Grand potential of free fermions on the medial trellis lattice at T = 1

The infinite medial trellis lattice has sites A to E in each cell (r₁,r₂). The bonds are A–B, A–B(1,0), A–D(1,−1), A–E(0,−1), B–C, B–C(−1,0), C–D, C–E, D–E, D–E(−1,0) and their translates, where a bare letter means cell 0. Spinless fermions hop with the one-particle matrix h, whose elements are −1 on every bond, with site energies −1 on A, C, D, E and 1 on B measured from the chemical potential. With Boltzmann's constant 1, bound W = −3/10 − T ln 2 − Ω, where Ω is the grand potential per site.

Bounds are rounded outwards (lower ones down, upper ones up), and the gaps between them come from the printed numbers.

Over h's eigenvalues ε, Ω = ⟨ε⟩/2 − T⟨ln 2cosh(ε/2T)⟩. So W is the mean of g(x) = ln cosh((1/2)√x) over the spectrum of x = h². As a sum of T ln(1 + x/ν²) over Matsubara frequencies ν, g has derivatives of alternating sign. The largest absolute row sum of h is 5, so x ≤ 25.

Summing the squares in a row of hᵏ gives the diagonal of h²ᵏ.
At A and C, h²: 5×1² = 5; h⁴: 5² + 2×3² + 2² + 8×1² = 55; h⁶: 2×13² + 11² + 2×9² + 2×6² + 2×5² + 10×2² + 8×1² = 791.
At B, h²: 5×1² = 5; h⁴: 5² + 2×2² + 8×1² = 41; h⁶: 4×9² + 5² + 4×3² + 12×2² + 8×1² = 441.
At D and E, h²: 5×1² = 5; h⁴: 5² + 4×3² + 8×1² = 69; h⁶: 17² + 4×13² + 2×6² + 2×5² + 2×3² + 6×2² + 8×1² = 1137.

For k = 0, 1, …, the moments mₖ = ⟨xᵏ⟩ begin 1, 5, 289/5, 4297/5, 72417/5, 261269, 24519313/5, 472004761/5. The means of (25 − x)xᵏ begin 20, 336/5, 2928/5, 35008/5, 100816, 8139312/5.

A Gauss, Radau or Lobatto rule replaces the spectrum by a few weighted nodes with the same moments up to order K, fixing none, one or both ends of x's range as nodes. The others are the roots of a polynomial that is orthogonal under the weight which vanishes at those ends. The rule integrates a Hermite interpolant of g, whose remainder has one sign, so rules with a node at 0 give lower bounds and the others upper bounds.
K = 1: Lobatto gives (4/5) g(0) + (1/5) g(25), so W ≥ 0.362.
   Gauss gives g(5), so W ≤ 0.527.
K = 2: Radau gives (164/289) g(0) + (125/289) g(289/25), so W ≥ 0.449.
   Radau gives (500/541) g(84/25) + (41/541) g(25) ≈ 0.344 + 0.137, so W ≤ 0.481.
K = 3: Lobatto gives 0.4915 g(0) + 0.47351 g(61/7) + (83/2375) g(25) ≈ 0 + 0.39480 + 0.06338, so W ≥ 0.4581.
   Gauss, from the roots of 205x² − 3565x + 5976, gives 0.77107 g(1.8794) + 0.22893 g(15.511) ≈ 0.16852 + 0.29654, so W ≤ 0.4651.
K = 4: Radau, from the roots of 1494x² − 35537x + 154019, gives 0.4070 g(0) + 0.4622 g(5.700) + 0.130787 g(18.0866) ≈ 0 + 0.27199 + 0.18930, so W ≥ 0.4612.
   Radau, from the roots of 2811x² − 39328x + 49836, gives 0.69975 g(1.4091) + 0.281220 g(12.5816) + 0.01903 g(25) ≈ 0.11663 + 0.31181 + 0.03451, so W ≤ 0.4630.
K = 5: Lobatto, from the roots of 12459x² − 261201x + 978071, gives 0.3805 g(0) + 0.450170 g(4.88081) + 0.160345 g(16.0840) + 0.0089525 g(25) ≈ 0 + 0.232128 + 0.213268 + 0.016236, so W ≥ 0.46163.
   Gauss, from the roots of 78359x³ − 2207062x² + 14046099x − 10004036, gives 0.576285 g(0.813118) + 0.32713513 g(8.1961798) + 0.09657983 g(19.15673) ≈ 0.0566903 + 0.2596909 + 0.1456192, so W ≤ 0.46201.
K = 6: Radau, from the roots of 2501009x³ − 85116580x² + 797334788x − 1831975129, gives 0.3361 g(0) + 0.387250 g(3.42199) + 0.2006224 g(10.81080) + 0.076057422 g(19.800103) ≈ 0 + 0.1463178 + 0.1981129 + 0.1173819, so W ≥ 0.461812.
   Radau, from the roots of 11630879x³ − 299987905x² + 1698618203x − 995449424, gives 0.53889 g(0.66128) + 0.341232 g(7.23002) + 0.115567 g(17.9011) + 0.0043102 g(25) ≈ 0.043369 + 0.244676 + 0.166043 + 0.007817, so W ≤ 0.461905.

Gaps are relative to the last row's midpoint, W ≈ 0.462, and K = 9 is skipped.
K | W ≥ | W ≤ | gap/W
6 | 0.461812 | 0.461905 | 0.020%
7 | 0.461837 | 0.461862 | 0.0054%
8 | 0.4618494 | 0.4618557 | 0.0014%
10 | 0.46185190 | 0.46185231 | 8.9×10⁻⁵%
These rules and 20 exact moments took 0.2 s. The high-temperature series begins 5/8 − 289/960 + 4297/14400 − 410363/1075200 ≈ 0.2407. At K = 8, knowing only x ≤ 50 gives W ≤ 0.4618585, and having no ceiling W ≤ 0.4618618, which multiply the gap by 1.4 and 2.0.

The derivatives of ½√x tanh(√x/2T) and of √x alternate too. At K = 10, the first gives the energy −1.0325528 ≤ ⟨H − μN⟩ ≤ −1.0325477 per site, hence for the entropy s = (⟨H − μN⟩ − Ω)/T, 0.4224462 ≤ s ≤ 0.4224518. The second gives −1.218 ≤ Ω ≤ −1.182 at T = 0.